Order of two Bloch levels at Γ in a tetragonal lattice with space group P4̄c2

A particle in the infinite continuum has H = −∇² + V, with

V = −0.3 C₁ + 0.3 C₂ − 0.2 C₃
C₁ = cos x + cos y
C₂ = sin 2x sin y cos z − sin x sin 2y cos z
C₃ = sin 2x sin y sin z + sin x sin 2y sin z

The coordinates are the phases bᵢ·r of the cell's reciprocal basis, so ∇² = ∂x² + ∂y² + 1.5∂z², with energies in units of ħ²b₁²/2m. Reciprocal vectors G = (h, j, l) have integer entries, and |G|² = h² + j² + 1.5l².

At Bloch vector k = (0, 0, 0), sector A is even under (x, y, z) → (−x, y, z + π), and odd under (−y, −x, −z + π). Sector B is even under (x, −y, z + π), and odd under (−x, y, z + π). Bound their lowest levels, E_A and E_B, and Δ = E_B − E_A.

Bounds are rounded outwards (lower ones down, upper ones up), and each term in a sum's upper bound is rounded up. Percentages, and bounds on Δ for this V, come from the printed numbers.

Term by term V ≥ −(0.3×2 + 0.3×2 + 0.2×2) = −1.6, and subdividing the cell proves V ≥ v = −0.713.

Sector A has symmetrized waves of kinetic energy 1, 3.5, 4, …, of which six are needed.

function | kinetic energy t | mean square
f₁ = cos x − cos y | 1 | 1
f₂ = sin x sin y cos z | 3.5 | 1/8
f₃ = cos 2x − cos 2y | 4 | 1
f₄ = sin 2x sin 2y cos z | 9.5 | 1/8
f₅ = sin 3x sin y cos z + sin x sin 3y cos z | 11.5 | 1/4
f₆ = sin 3x sin y sin z − sin x sin 3y sin z | 11.5 | 1/4

C₁f₁ = (1/2) f₃
C₂f₁ = f₂ − f₄ + (1/2) f₅
C₃f₁ = (1/2) f₆
Vf₁ = 0.3 f₂ − 0.15 f₃ − 0.3 f₄ + 0.15 f₅ − 0.1 f₆

So f₁ has energy θ = 1, and squared couplings (after normalization) w₂ = 0.3²/8 = 0.01125, w₃ = 0.15² = 0.0225, w₄ = 0.3²/8 = 0.01125, w₅ = 0.15²/4 = 0.005625 and w₆ = 0.1²/4 = 0.0025. Orthogonal to f₁, H ≥ t + v ≥ 3.5 − 0.713 = 2.787. By the Schur complement, any E below 2.787 with Σ w/(t + v − E) ≤ θ − E is a lower bound. At E = 0.981 the sum is 0.01125/1.806 + 0.0225/2.306 + 0.01125/7.806 + 0.008125/9.806 ≤ 0.0063 + 0.0098 + 0.0015 + 0.0009 = 0.0185, and θ − E = 0.019, so E_A ≥ 0.981. Temple's inequality, with variance Σw = 0.053125 and the second level at least 2.787, gives 1 − 0.053125/1.787 ≥ 0.970. V averages 0 in f₃, so f₁ + u f₃ has energy (1 − 0.3 u + 4 u²)/(1 + u²), and u = 0.05 gives E_A ≤ 0.993.

Sector B starts at t = 1, 2, 2.5, …, of which eleven are needed.

function | t | mean square
g₁ = sin x | 1 | 1/2
g₂ = sin x cos y | 2 | 1/4
g₃ = cos x sin y sin z | 3.5 | 1/8
g₄ = cos x sin y cos z | 3.5 | 1/8
g₅ = sin 2x | 4 | 1/2
g₆ = sin 2y sin z | 5.5 | 1/4
g₇ = sin 2y cos z | 5.5 | 1/4
g₈ = cos 2x sin 2y sin z | 9.5 | 1/8
g₉ = cos 2x sin 2y cos z | 9.5 | 1/8
g₁₀ = cos 3x sin y sin z | 11.5 | 1/8
g₁₁ = cos 3x sin y cos z | 11.5 | 1/8

C₁g₁ = g₂ + (1/2) g₅
C₂g₁ = (1/2) g₄ − (1/2) g₇ + (1/2) g₉ − (1/2) g₁₁
C₃g₁ = (1/2) g₃ + (1/2) g₆ − (1/2) g₈ − (1/2) g₁₀
Vg₁ = −0.3 g₂ − 0.1 g₃ + 0.15 g₄ − 0.15 g₅ − 0.1 g₆ − 0.15 g₇ + 0.1 g₈ + 0.15 g₉ + 0.1 g₁₀ − 0.15 g₁₁

Here θ = 1, and w₂ = 0.3²/2 = 0.045, w₃ = 0.1²/4 = 0.0025, w₄ = 0.15²/4 = 0.005625, w₅ = 0.15² = 0.0225, w₆ = 0.1²/2 = 0.005, w₇ = 0.15²/2 = 0.01125, w₈ = 0.1²/4 = 0.0025, w₉ = 0.15²/4 = 0.005625, w₁₀ = 0.1²/4 = 0.0025 and w₁₁ = 0.15²/4 = 0.005625. E must stay below 2 − 0.713 = 1.287. At E = 0.86 the sum is 0.045/0.427 + 0.008125/1.927 + 0.0225/2.427 + 0.01625/3.927 + 0.008125/7.927 + 0.008125/9.927 ≤ 0.106 + 0.005 + 0.010 + 0.005 + 0.002 + 0.001 = 0.129, and θ − E = 0.14, so E_B ≥ 0.86. Temple's inequality, with variance Σw = 0.108125, gives 1 − 0.108125/0.287 ≥ 0.62. V averages 0 in g₂, so g₁ + u g₂ has energy (1 − 0.3 u + u²)/(1 + 0.5 u²), and u = 0.29 gives E_B ≤ 0.96.

So far −0.133 ≤ Δ ≤ −0.021, which already puts B lower. Now let P project on a sector's n functions of least kinetic energy, listed above or not. Ritz's upper bound ignores the rest. Schur's lower bound keeps the couplings to them, but lowers V to −0.713 among them. Aronszajn's lowers W = V + 0.713 ≥ 0 to WP(PWP)⁻¹PW, and also bounds the second level, which Temple's inequality needs.

sector | n | Ritz (upper) | Schur | Aronszajn | Temple | (upper − best lower)/splitting | time
A | 1 | 1.000 | 0.981 | 0.982 | 0.970 | 40% | 5 ms
A | 3 | 0.9881 | 0.9856 | 0.9857 | 0.9801 | 5.3% | 4 ms
A | 7 | 0.9880 | 0.9857 | 0.9857 | 0.9801 | 5.1% | 9 ms
A | 17 | 0.98667 | 0.98582 | 0.98582 | 0.98334 | 1.9% | 6 ms
A | 38 | 0.98588005 | 0.98587983 | 0.98587983 | 0.98587789 | 0.00049% | 10 ms
B | 1 | 1.00 | 0.87 | 0.88 | 0.75 | 265% | 5 ms
B | 4 | 0.957 | 0.936 | 0.937 | 0.895 | 44% | 6 ms
B | 9 | 0.9460 | 0.9398 | 0.9399 | 0.9153 | 13% | 6 ms
B | 20 | 0.9424 | 0.9405 | 0.9405 | 0.9269 | 4.2% | 8 ms
B | 47 | 0.9406561 | 0.9406513 | 0.9406514 | 0.9405831 | 0.010% | 15 ms
B | 104 | 0.94065165 | 0.94065157 | 0.94065157 | 0.94064981 | 0.00018% | 40 ms

Hence −0.04522848 ≤ Δ ≤ −0.04522818, and B is lower. Among all the levels at this k (uncertified), E_A is band 4 and E_B is shared by bands 2 and 3.

First-order perturbation theory gives Δ = 0, missing the splitting. Second order gives 1 − 0.01125/2.5 − 0.0225/3 − 0.01125/8.5 − 0.008125/10.5 ≈ 0.98590266 for A, which is provably too high, by about 0.050% of |Δ|. For B it gives 1 − 0.045/1 − 0.008125/2.5 − 0.0225/3 − 0.01625/4.5 − 0.008125/8.5 − 0.008125/10.5 ≈ 0.93890920, which is provably too low, by about 3.9% of |Δ|.

By Hellmann–Feynman, ⟨C⟩ is a level's slope in that term's amplitude. Every term has mean 0 in f₁ and g₁. The means in the converged states are uncertified, and the last column is proved.

term | mean in state A | in state B | Δ without the term
C₁ | 0.05 | 0.33 | [−0.00199, −0.00198]
C₂ | −0.04 | −0.04 | [−0.0460, −0.0459]
C₃ | 0.002 | 0.03 | [−0.0427, −0.0426]